LiH₂⁴⁺ as a scalene triangle: a lower bound from the local energy, built term by term

An electron moves around these fixed nuclei, with positions (x, y, z) in bohr:
  1: charge 3 at (−0.07, 0.01, 0)
  2: charge 1 at (0.65, −0.29, 0)
  3: charge 1 at (1.16, 0.04, 0)
E is the ground-state energy. In atomic units, without the constant repulsion between the nuclei, H = −∇²/2 + V, where V is the sum over the nuclei of −(charge)/(distance from the nucleus). Write Δ for ∇².
A variational calculation with many Gaussians gives E ≈ −6.686 (computed). The task is to prove a lower bound without a basis set.

Terms that are alike share a coefficient, and are written as sums:
  Σ is over all the nuclei
  Σ_A is over nucleus 1
  Σ_B is over nucleus 2
  Σ_C is over nucleus 3
  Σ_K is over the pair (2, 3), 0.61 apart
  Σ_L is over the pair (1, 2), 0.78 apart
  Σ_M is over the pair (1, 3), 1.2 apart
Inside a sum, a is the electron's distance from the first nucleus and b from the second. So |∇a| = 1 and Δa = 2/a, and c = ∇a·∇b is the cosine of the angle between the directions to the two nuclei. Also r² = x² + y² + z².

The local energy of φ = exp(−S) is
  W = Hφ/φ = V + ΔS/2 − |∇S|²/2.
For any state ψ, integration by parts gives ⟨ψ|H − W|ψ⟩ = ∫|∇ψ − ψ∇φ/φ|²/2 ≥ 0, so E ≥ inf W (Barta's inequality). Here S must be finite inside the region. It may have cusps, but no kink across a surface, which would add a delta function to W. W is concave in the coefficients of S, so optimizing them is a convex problem with one constraint for each configuration, and only a few constraints are active. Adding a multiple of f to S changes W at the rate Δf/2 − ∇S·∇f. It can raise the best bound by at most its coefficient times the sum of these rates, weighted by the active constraints' Lagrange multipliers. Limits are for ε → 0⁺. Where W diverges, the constraint is that its leading coefficient is not negative, and the rates are those of that coefficient. The rates use the printed coefficients. Multipliers and optimized values are only computed. The multipliers add up to 1, apart from those where W diverges, and negligible ones are left out. “Proved” means that W ≥ the bound was verified for all configurations by interval arithmetic on boxes, with 1/r as a coordinate far away, and with each pole bounded through its coefficient. Proved bounds are rounded down, and the gaps and their percentages come from the bounds and E as printed.

Start with S = α Σ_A(a) + β Σ_B(a) + γ Σ_C(a), a product of orbitals on all the nuclei. W's poles at the nuclei must not be negative, so α ≥ 3, β ≥ 1 and γ ≥ 1. But far away all the ∇a are parallel, so |∇S|² tends to at least 25, and the best bound is only −25/2. S needs each cusp only near its own nucleus.

Each new term comes from a scan of simple ones, with additive constants sized from the variational calculation. Every candidate in turn is added, with all the coefficients roughly optimized, and one is picked by how close its bound comes to the computed E, with a penalty for a long formula. The other candidates shown are sampled afterwards, favouring those that gain, but leaving out any that beat it or nearly tie. Pairs of the candidates shown are tried too, though some may be skipped. A pair is kept only if it looks clearly better than those tried that include the term picked and have no tiny coefficient. The search also tries dropping a term that it added earlier, or changing any additive constant in it. These tries are reported only when they are adopted.

Round 1. About 330 candidates are tried for a term δf, including these:
  f = Σ_L((a − b)³), Δf = Σ_L(−6a²/b + 30a + 6b²/a − 30b − 12ac + 12bc).
  f = ln(2 Σ_A(exp(−2.5a)) + Σ_B(exp(−2.5a)) + Σ_C(exp(−2.5a))).
  f = ln(10 Σ_A(exp(−1.5a)) + Σ_B(exp(−1.5a)) + Σ_C(exp(−1.5a))).
  f = Σ_K(ln(a² + b²)), Δf = Σ_K(12/(a² + b²) − 4a²/(a² + b²)² − 4b²/(a² + b²)² − 8abc/(a² + b²)²).
With all the coefficients optimized again:
  f | best δ | bound
  Σ_L((a − b)³) | no gain (meaning under about 1% of what is left to gain)
  ln(2 Σ_A(exp(−2.5a)) + Σ_B(exp(−2.5a)) + Σ_C(exp(−2.5a))) | −0.64 | −6.91
  ln(10 Σ_A(exp(−1.5a)) + Σ_B(exp(−1.5a)) + Σ_C(exp(−1.5a))) | −3.1 | −6.83
  Σ_K(ln(a² + b²)) | no gain
Keep ln(10 Σ_A(exp(−1.5a)) + Σ_B(exp(−1.5a)) + Σ_C(exp(−1.5a))), so that S = α Σ_A(a) + β Σ_B(a) + γ Σ_C(a) + δ ln(10 Σ_A(exp(−1.5a)) + Σ_B(exp(−1.5a)) + Σ_C(exp(−1.5a))).
With δ = −3.1, γ = 0.01, β = 0.08 and α = −1.4, E ≥ −6.834 is proved, which leaves a gap of 0.15 to the computed E.
At the optimum, the active constraints are:
  (1) (0.41, −0.41, 0.32), 0.42 from nucleus 2: multiplier 0.42
  (2) (−0.19, 0.16, 0), 0.19 from nucleus 1: multiplier 0.28
  (3) (0.15, 0.05, 0.38), 0.44 from nucleus 1: multiplier 0.21
  (4) (0.02, 0.31, 0), 0.31 from nucleus 1: multiplier 0.09

Round 2. About 310 candidates are tried for a term ηf, including these:
  f = Σ_L(ln(a + b)), Δf = Σ_L(2/(a(a + b)) + 2/(b(a + b)) − 2(1 + c)/(a + b)²).
  f = x/(0.2 + r²), Δf = 8r²x/(0.2 + r²)³ − 10x/(0.2 + r²)².
  f = Σ_M(ln(a + b)), Δf = Σ_M(2/(a(a + b)) + 2/(b(a + b)) − 2(1 + c)/(a + b)²).
  f = Σ_L(ab/(1 + a + b)), Δf = Σ_L(2a/(b(1 + a + b)) + 2b/(a(1 + a + b)) + 2c/(1 + a + b) − 2a(2 + c)/(1 + a + b)² − 2b(2 + c)/(1 + a + b)² + 4ab(1 + c)/(1 + a + b)³).
  f = Σ_L(1/(a + b)), Δf = Σ_L(−2/(a(a + b)²) − 2/(b(a + b)²) + 4(1 + c)/(a + b)³).
  f = ln(Σ_A(exp(−1.5a)) + 2 Σ_B(exp(−1.5a)) + Σ_C(exp(−1.5a))).
With all the coefficients optimized again:
  f | rates at (1), (2), (3), (4) | weighted sum | best η | bound
  Σ_L(ln(a + b)) | −0.76, −1.6, −0.95, −1.4 | −1.1 | −0.074 | −6.761
  x/(0.2 + r²) | −0.49, 15, −3.6, −2.2 | 3.0 | 0.017 | −6.805
  Σ_M(ln(a + b)) | −0.69, −0.54, −0.14, 0.11 | −0.46 | −0.16 | −6.777
  Σ_L(ab/(1 + a + b)) | 0.030, 0.69, −0.23, −0.079 | 0.15 | 0.57 | −6.795
  Σ_L(1/(a + b)) | 1.4, 2.7, 1.6, 2.1 | 1.9 | 0.033 | −6.775
  ln(Σ_A(exp(−1.5a)) + 2 Σ_B(exp(−1.5a)) + Σ_C(exp(−1.5a))) | −0.55, −0.19, 0.28, 0.51 | −0.18 | −0.050 | −6.823
Keep Σ_L(ln(a + b)), so that S = α Σ_A(a) + β Σ_B(a) + γ Σ_C(a) + δ ln(10 Σ_A(exp(−1.5a)) + Σ_B(exp(−1.5a)) + Σ_C(exp(−1.5a))) + η Σ_L(ln(a + b)).
With η = −0.07, δ = −3, γ = 0.015, β = 0.155 and α = −1.207, E ≥ −6.763 is proved, which leaves a gap of 0.077.
At the optimum, the active constraints are:
  (1) (−0.01, 0.42, 0), 0.41 from nucleus 1: multiplier 0.58
  (2) (0.41, −0.21, 0), 0.25 from nucleus 2: multiplier 0.21
  (3) (−0.23, 0.17, 0), 0.23 from nucleus 1: multiplier 0.21
  (4) (ε − 0.07, 0.01, 0), on nucleus 1: εW → α − 1.43δ + 1.28η − 3 (to three digits), multiplier 0.14

Round 3. About 310 candidates are tried for a term ζf, including these:
  f = Σ_M(ab/(0.5 + a + b)), Δf = Σ_M(2a/(b(0.5 + a + b)) + 2b/(a(0.5 + a + b)) + 2c/(0.5 + a + b) − 2a(2 + c)/(0.5 + a + b)² − 2b(2 + c)/(0.5 + a + b)² + 4ab(1 + c)/(0.5 + a + b)³).
  f = y/√(0.5 + r²), Δf = 3r²y/((0.5 + r²)²√(0.5 + r²)) − 5y/((0.5 + r²)√(0.5 + r²)).
  f = Σ_L((a − b)²), Δf = Σ_L(12 − 4a/b − 4b/a − 4c).
  f = x/√(0.05 + r²), Δf = 3r²x/((0.05 + r²)²√(0.05 + r²)) − 5x/((0.05 + r²)√(0.05 + r²)).
  f = y/√(0.2 + r²), Δf = 3r²y/((0.2 + r²)²√(0.2 + r²)) − 5y/((0.2 + r²)√(0.2 + r²)).
  f = Σ_A(1/(0.2 + a²)), Δf = Σ_A(8a²/(0.2 + a²)³ − 6/(0.2 + a²)²).
  f = ln(Σ_A(exp(−1.5a)) + Σ_B(exp(−1.5a)) + 0.03 Σ_C(exp(−1.5a))).
With all the coefficients optimized again:
  f | rates at (1), (2), (3), (4) | weighted sum | best ζ | bound
  Σ_M(ab/(0.5 + a + b)) | −0.56, −0.0063, 0.42, 0.71 | −0.14 | −0.024 | −6.758
  y/√(0.5 + r²) | −4.4, 1.5, −3.5, 0 | −3.0 | −0.0030 | −6.753
  Σ_L((a − b)²) | 0.21, 1.1, −5.0, −1.6 | −0.92 | −0.029 | −6.742
  x/√(0.05 + r²) | −0.21, −4.3, 9.7, 0 | 1.0 | 0.0033 | −6.759
  y/√(0.2 + r²) | −6.0, 2.2, −5.5, 0 | −4.2 | −0.0027 | −6.753
  Σ_A(1/(0.2 + a²)) | 10, 4.4, −11, 0 | 4.4 | 0.0019 | −6.757
  ln(Σ_A(exp(−1.5a)) + Σ_B(exp(−1.5a)) + 0.03 Σ_C(exp(−1.5a))) | 1.5, −4.1, −0.43, −1.1 | −0.24 | −0.15 | −6.739
Keep ln(Σ_A(exp(−1.5a)) + Σ_B(exp(−1.5a)) + 0.03 Σ_C(exp(−1.5a))), so that S = α Σ_A(a) + β Σ_B(a) + γ Σ_C(a) + δ ln(10 Σ_A(exp(−1.5a)) + Σ_B(exp(−1.5a)) + Σ_C(exp(−1.5a))) + η Σ_L(ln(a + b)) + ζ ln(Σ_A(exp(−1.5a)) + Σ_B(exp(−1.5a)) + 0.03 Σ_C(exp(−1.5a))).
With ζ = −0.15, η = −0.08, δ = −2.53, γ = 0.04, β = 0.113 and α = −0.69, E ≥ −6.742 is proved, which leaves a gap of 0.056.
At the optimum, the active constraints are:
  (1) (0.01, 0.42, 0.2), 0.46 from nucleus 1: multiplier 0.41
  (2) (0.63, −0.66, 0), 0.37 from nucleus 2: multiplier 0.26
  (3) (0.04, −0.11, 0), 0.16 from nucleus 1: multiplier 0.2
  (4) (−0.29, −0.05, 0), 0.23 from nucleus 1: multiplier 0.13

Round 4. About 300 candidates are tried for a term κf, including these:
  f = Σ_L(a/(a + b)), Δf = Σ_L(2/(a(a + b)) − 2(2 + c)/(a + b)² − 2a/(b(a + b)²) + 4a(1 + c)/(a + b)³).
  f = ln(Σ(exp(−6a))), for which, with m for the sum, ∇m = Σ((−6 exp(−6a))∇a), Δm = Σ((36 − 12/a) exp(−6a)) and Δf = Δm/m − |∇m|²/m².
  f = ln(Σ(a)), for which, with m for the sum, ∇m = Σ((1)∇a), Δm = Σ(2/a) and Δf = Δm/m − |∇m|²/m².
  f = Σ_M((a − b)³), Δf = Σ_M(−6a²/b + 30a + 6b²/a − 30b − 12ac + 12bc).
  f = Σ_C(√(0.5 + a²)), Δf = Σ_C(3/√(0.5 + a²) − a²/((0.5 + a²)√(0.5 + a²))).
  f = Σ_K(ln(0.2 + (a − b)²)), Δf = Σ_K(4(a − b)/(a(0.2 + (a − b)²)) − 4(a − b)/(b(0.2 + (a − b)²)) + 4(1 − c)/(0.2 + (a − b)²) + 8(a − b)²(c − 1)/(0.2 + (a − b)²)²).
  f = ln(Σ_A(exp(−3a)) + 5 Σ_B(exp(−3a)) + Σ_C(exp(−3a))).
With all the coefficients optimized again:
  f | rates at (1), (2), (3), (4) | weighted sum | best κ | bound
  Σ_L(a/(a + b)) | −0.47, −0.010, 2.5, 0.22 | 0.33 | 0.0051 | −6.738
  ln(Σ(exp(−6a))) | 6.7, 0.18, −18, −6.1 | −1.6 | −0.0030 | −6.737
  ln(Σ(a)) | −1.3, −1.4, 4.6, −1.9 | −0.22 | −0.072 | −6.729
  Σ_M((a − b)³) | −5.2, 0.45, −5.3, 16 | −1.0 | −0.0011 | −6.738
  Σ_C(√(0.5 + a²)) | −0.022, 0.012, 2.0, −2.3 | 0.095 | 0.20 | −6.725
  Σ_K(ln(0.2 + (a − b)²)) | 2.58, −0.847, −3.38, −1.51 | −0.035 | no gain
  ln(Σ_A(exp(−3a)) + 5 Σ_B(exp(−3a)) + Σ_C(exp(−3a))) | 4.1, −0.025, −6.6, 0.33 | 0.40 | 0.029 | −6.732
Keep Σ_C(√(0.5 + a²)), so that S = α Σ_A(a) + β Σ_B(a) + γ Σ_C(a) + δ ln(10 Σ_A(exp(−1.5a)) + Σ_B(exp(−1.5a)) + Σ_C(exp(−1.5a))) + η Σ_L(ln(a + b)) + ζ ln(Σ_A(exp(−1.5a)) + Σ_B(exp(−1.5a)) + 0.03 Σ_C(exp(−1.5a))) + κ Σ_C(√(0.5 + a²)).
With κ = 0.2, ζ = −0.2, η = −0.076, δ = −2.34, γ = −0.14, β = 0.103 and α = −0.477, E ≥ −6.727 is proved, which leaves a gap of 0.041.
At the optimum, the active constraints are:
  (1) (−0.36, −0.03, 0), 0.29 from nucleus 1: multiplier 0.34
  (2) (0.12, 0.48, 0), 0.51 from nucleus 1: multiplier 0.32
  (3) (0.11, −0.08, 0), 0.20 from nucleus 1: multiplier 0.2
  (4) (0.67, −0.55, 0), 0.26 from nucleus 2: multiplier 0.09
  (5) (0.63, 0.02, 0), 0.31 from nucleus 2: multiplier 0.05

Round 5. About 300 candidates are tried for a term νf, including these:
  f = Σ_M(1/(a² + b²)), Δf = Σ_M(−12/(a² + b²)² + 8a²/(a² + b²)³ + 8b²/(a² + b²)³ + 16abc/(a² + b²)³).
  f = ln(Σ(1/(2 + a)⁴)), for which, with m for the sum, ∇m = Σ((−4/(2 + a)⁵)∇a), Δm = Σ(20/(2 + a)⁶ − 8/(a(2 + a)⁵)) and Δf = Δm/m − |∇m|²/m².
  f = Σ_L(1/(a + b)).
  f = ln(0.5 + r²), Δf = 6/(0.5 + r²) − 4r²/(0.5 + r²)².
With all the coefficients optimized again:
  f | rates at (1), (2), (3), (4), (5) | weighted sum | best ν | bound
  Σ_M(1/(a² + b²)) | 2.0, 0.95, −4.8, 2.0, −8.8 | −0.24 | −0.0066 | −6.724
  ln(Σ(1/(2 + a)⁴)) | 1.3, 1.8, −3.4, −0.36, −2.4 | 0.19 | 0.046 | −6.719
  Σ_L(1/(a + b)) | 2.8, 2.0, −11, 2.2, −0.29 | −0.42 | −0.035 | −6.716
  ln(0.5 + r²) | 0.27, −0.96, 4.4, −2.3, −0.29 | 0.44 | 0.011 | −6.722
Keep Σ_L(1/(a + b)), so that S = α Σ_A(a) + β Σ_B(a) + γ Σ_C(a) + δ ln(10 Σ_A(exp(−1.5a)) + Σ_B(exp(−1.5a)) + Σ_C(exp(−1.5a))) + η Σ_L(ln(a + b)) + ζ ln(Σ_A(exp(−1.5a)) + Σ_B(exp(−1.5a)) + 0.03 Σ_C(exp(−1.5a))) + κ Σ_C(√(0.5 + a²)) + ν Σ_L(1/(a + b)).
With ν = −0.035, κ = 0.18, ζ = −0.18, η = −0.144, δ = −2.4, γ = −0.12, β = 0.138 and α = −0.509, E ≥ −6.717 is proved, which leaves a gap of 0.031.
At the optimum, the active constraints are:
  (1) (0.02, 0.58, 0), 0.58 from nucleus 1: multiplier 0.5
  (2) (−0.05, −0.17, 0), 0.18 from nucleus 1: multiplier 0.27
  (3) (0.6, −0.03, 0), 0.26 from nucleus 2: multiplier 0.11
  (4) (−0.34, −0.03, 0), 0.27 from nucleus 1: multiplier 0.1
  (5) (0.63, −0.47, 0), 0.18 from nucleus 2: multiplier 0.02

Round 6. About 300 candidates are tried for a term τf, including these:
  f = x²y²/(0.5 + r²)², Δf = 2x²/(0.5 + r²)² + 2y²/(0.5 + r²)² − 44x²y²/(0.5 + r²)³ + 24r²x²y²/(0.5 + r²)⁴.
  f = Σ_L(a/(1 + b)), Δf = Σ_L(2/(a(1 + b)) − 2a/(b(1 + b)²) − 2c/(1 + b)² + 2a/(1 + b)³).
  f = x²y²/(0.5 + r²)³, Δf = 2x²/(0.5 + r²)³ + 2y²/(0.5 + r²)³ − 66x²y²/(0.5 + r²)⁴ + 48r²x²y²/(0.5 + r²)⁵.
  f = ln(0.1 Σ_A(exp(−6a)) + Σ_B(exp(−6a)) + Σ_C(exp(−6a))).
  f = Σ_K((a − b)³), Δf = Σ_K(−6a²/b + 30a + 6b²/a − 30b − 12ac + 12bc).
  f = Σ_M(ln(a² + b²)), Δf = Σ_M(12/(a² + b²) − 4a²/(a² + b²)² − 4b²/(a² + b²)² − 8abc/(a² + b²)²).
  f = y/(0.2 + r²)², Δf = 24r²y/(0.2 + r²)⁴ − 20y/(0.2 + r²)³.
With all the coefficients optimized again:
  f | rates at (1), (2), (3), (4), (5) | weighted sum | best τ | bound
  x²y²/(0.5 + r²)² | 0.47, 0.093, 0.49, 0.29, −0.97 | 0.32 | 0.0036 | −6.7148
  Σ_L(a/(1 + b)) | −0.587, 1.57, −1.23, 0.109, −2.93 | −0.053 | −0.048 | −6.7142
  x²y²/(0.5 + r²)³ | 0.57, 0.17, 0.57, 0.46, −0.90 | 0.42 | 0.0027 | −6.7149
  ln(0.1 Σ_A(exp(−6a)) + Σ_B(exp(−6a)) + Σ_C(exp(−6a))) | 12, −4.7, −17, −0.11, −19 | 2.5 | 0.0030 | −6.7112
  Σ_K((a − b)³) | −0.26, 1.1, −1.7, 0.24, 1.7 | 0.038 | no gain
  Σ_M(ln(a² + b²)) | −1.7, 1.1, 7.4, −3.7, −0.49 | −0.12 | −0.0064 | −6.7152
  y/(0.2 + r²)² | 7.5, 140, −2.0, 4.9, −2.4 | 42 | 0.00013 | −6.7108
Keep y/(0.2 + r²)², so that S = α Σ_A(a) + β Σ_B(a) + γ Σ_C(a) + δ ln(10 Σ_A(exp(−1.5a)) + Σ_B(exp(−1.5a)) + Σ_C(exp(−1.5a))) + η Σ_L(ln(a + b)) + ζ ln(Σ_A(exp(−1.5a)) + Σ_B(exp(−1.5a)) + 0.03 Σ_C(exp(−1.5a))) + κ Σ_C(√(0.5 + a²)) + ν Σ_L(1/(a + b)) + τy/(0.2 + r²)².
With τ = 0.00013, ν = −0.045, κ = 0.19, ζ = −0.2, η = −0.164, δ = −2.35, γ = −0.126, β = 0.14 and α = −0.451, E ≥ −6.712 is proved, which leaves a gap of 0.026.

In all, S = −0.451 Σ_A(a) + 0.14 Σ_B(a) − 0.126 Σ_C(a) − 2.35 ln(10 Σ_A(exp(−1.5a)) + Σ_B(exp(−1.5a)) + Σ_C(exp(−1.5a))) − 0.164 Σ_L(ln(a + b)) − 0.2 ln(Σ_A(exp(−1.5a)) + Σ_B(exp(−1.5a)) + 0.03 Σ_C(exp(−1.5a))) + 0.19 Σ_C(√(0.5 + a²)) − 0.045 Σ_L(1/(a + b)) + 0.00013y/(0.2 + r²)²
gives E ≥ −6.712. The gap is 0.39% of the binding energy, −E.